First hole band in a continuum model of MoTe₂/WSe₂ at 3°

Take a moiré period of 4.0 nm and a mass of 0.6 mₑ, rounded so that a wave p = (h, j), in reciprocal vectors 60° apart, costs 209|p|² = 209(h² + hj + j²) meV. Summing over g = (1, 0), (−1, 1), (0, −1), and with illustrative couplings, one valley's holes see −16 Σ cos(g·r + 95°). K is (1/3, 1/3). With bands E₁(k) ≤ E₂(k) ≤ …, bound the first one's width W and the gap Δ = min E₂ − max E₁.

Bounds not marked as approximate are rounded outwards (lower ones down, upper ones up), scaled squared distances up and margins down. Percentages and bounds on W and Δ come from the printed numbers.

The potential is at least −43.6, so H ≥ 209|p|² − 43.6. Using that on the waves beyond a cutoff, in the Schur complement, gives a lower matrix to set against Ritz's. At Γ and ±K, combine each wave with its turns by 120°, which takes (1, 0) to (−1, 1), and by 240°, weighted by 1, ωᵐ and ω²ᵐ, with ω = exp(2πi/3). H conserves this rotation index m, and the waves with |p|² ≤ 1/3 give these small matrices:

k | m | diagonal entry | lowest level ≤ | with more waves
Γ | 0 | 0 | 0 | [−1.9, −1.8]
Γ | 1 | – | – | [200.5, 200.6]
Γ | 2 | – | – | [200.5, 200.6]
K | 0 | 209/3 − 16 cos 95° ≈ 71.06 | 71.1 | [70.7, 70.8]
K | 1 | 209/3 − 16 cos 215° ≈ 82.77 | 82.8 | [81.5, 81.6]
K | 2 | 209/3 − 16 cos 335° ≈ 55.17 | 55.2 | [53.9, 54.0]

Time reversal gives −K the levels of K, with m = 1 and 2 exchanged. In the whole zone |k| ≤ 1/√3, and one lower matrix serves for all levels below 195 if the omitted waves lie higher:

waves | omitted waves at least | upper − lower for E₁ and E₂ at the corners
13 | 209(√4 − 1/√3)² − 43.6 ≈ 379 | up to about 0.38
19 | 209(√7 − 1/√3)² − 43.6 ≈ 851 | up to about 0.00059

The symmetry k → −k, the rotations and a mirror with complex conjugation leave 1/12 of the zone, a triangle with corners Γ = (0, 0), M = (1/2, 0) and K = (1/3, 1/3). Cut it into cells, and let μ ≤ E₁ be the lower matrix's least eigenvalue. For any point c, μ − 209|k − c|² is concave in k, so its least value at the corners bounds the whole cell. With rounded entries, four triangles give E₁ ≥ −2.3:

corners | μ there | c | 209 × squared distance to c | least difference
Γ, (1/4, 0), (1/12, 1/12) | −1.9, 10.8, 2.3 | Γ | 0, 13.1, 4.4 | −2.3
(1/12, 1/12), (1/4, 0), (1/6, 1/6) | 2.3, 10.8, 15.1 | (1/12, 1/12) | 0, 4.4, 4.4 | 2.3
(1/6, 1/6), M, K | 15.1, 42.1, 53.9 | (1/6, 1/6) | 0, 17.5, 17.5 | 15.1
(1/4, 0), M, (1/6, 1/6) | 10.8, 42.1, 15.1 | (1/4, 0) | 0, 13.1, 4.4 | 10.7

From above, freeze each cell's lowest state at its centre. Its energy is convex in k, so the corners prove E₁ ≤ 62.6:

corners | frozen state's energy there
Γ, M, (1/6, 1/6) | −1.3, 49.4, 15.2
(1/6, 1/6), (1/3, 1/12), (1/4, 1/4) | 15.4, 27.7, 36.0
(1/4, 1/4), (1/3, 1/12), K | 36.0, 28.5, 62.6
(1/3, 1/12), M, K | 30.6, 45.0, 61.1

E₂ is bounded from below like E₁, after adding to the lower matrix a large multiple of the projector on the centre's lowest state, which has rank one. Conversely, E₁ ≤ −1.8719 at Γ, E₁ ≥ 53.9058 at K and E₂ ≤ 58.8414 at M, so Δ ≤ 4.9356 and W ≥ 55.7777. The slack is the distance to that, as a share of it. Now bisect the worst cell repeatedly, each half keeping its parent's bound if that is better. Here the corner values and distances aren't rounded.

triangles, at most | min E₁ ≥ | max E₁ ≤ | min E₂ ≥ | W ≤ | slack | time
4 | −1.9 | 62.6 | 53.0 | 64.5 | 16% | 66 ms
16 | −1.88 | 54.43 | 58.27 | 56.31 | 0.95% | 0.2 s
64 | −1.8737 | 53.9063 | 58.8410 | 55.7800 | 0.0041% | 0.8 s

So 55.7777 ≤ W ≤ 55.7800 and 4.9347 ≤ Δ ≤ 4.9356 meV. The band is isolated, with Δ/W ≥ 0.088, and has m = 0, 2 and 1 at Γ, K and −K.

As the amplitude varies from its 16 meV, these are the lowest state's m and the least margin by which it lies below the next:

amplitude | Γ | K | −K
2 | 0, by 207 | 2, by 2.0 | 1, by 2.0
6 | 0, by 203 | 2, by 6.0 | 1, by 6.0
20 | 0, by 193 | 2, by 21 | 1, by 21
60 | 0, by 188 | 2, by 70 | 1, by 70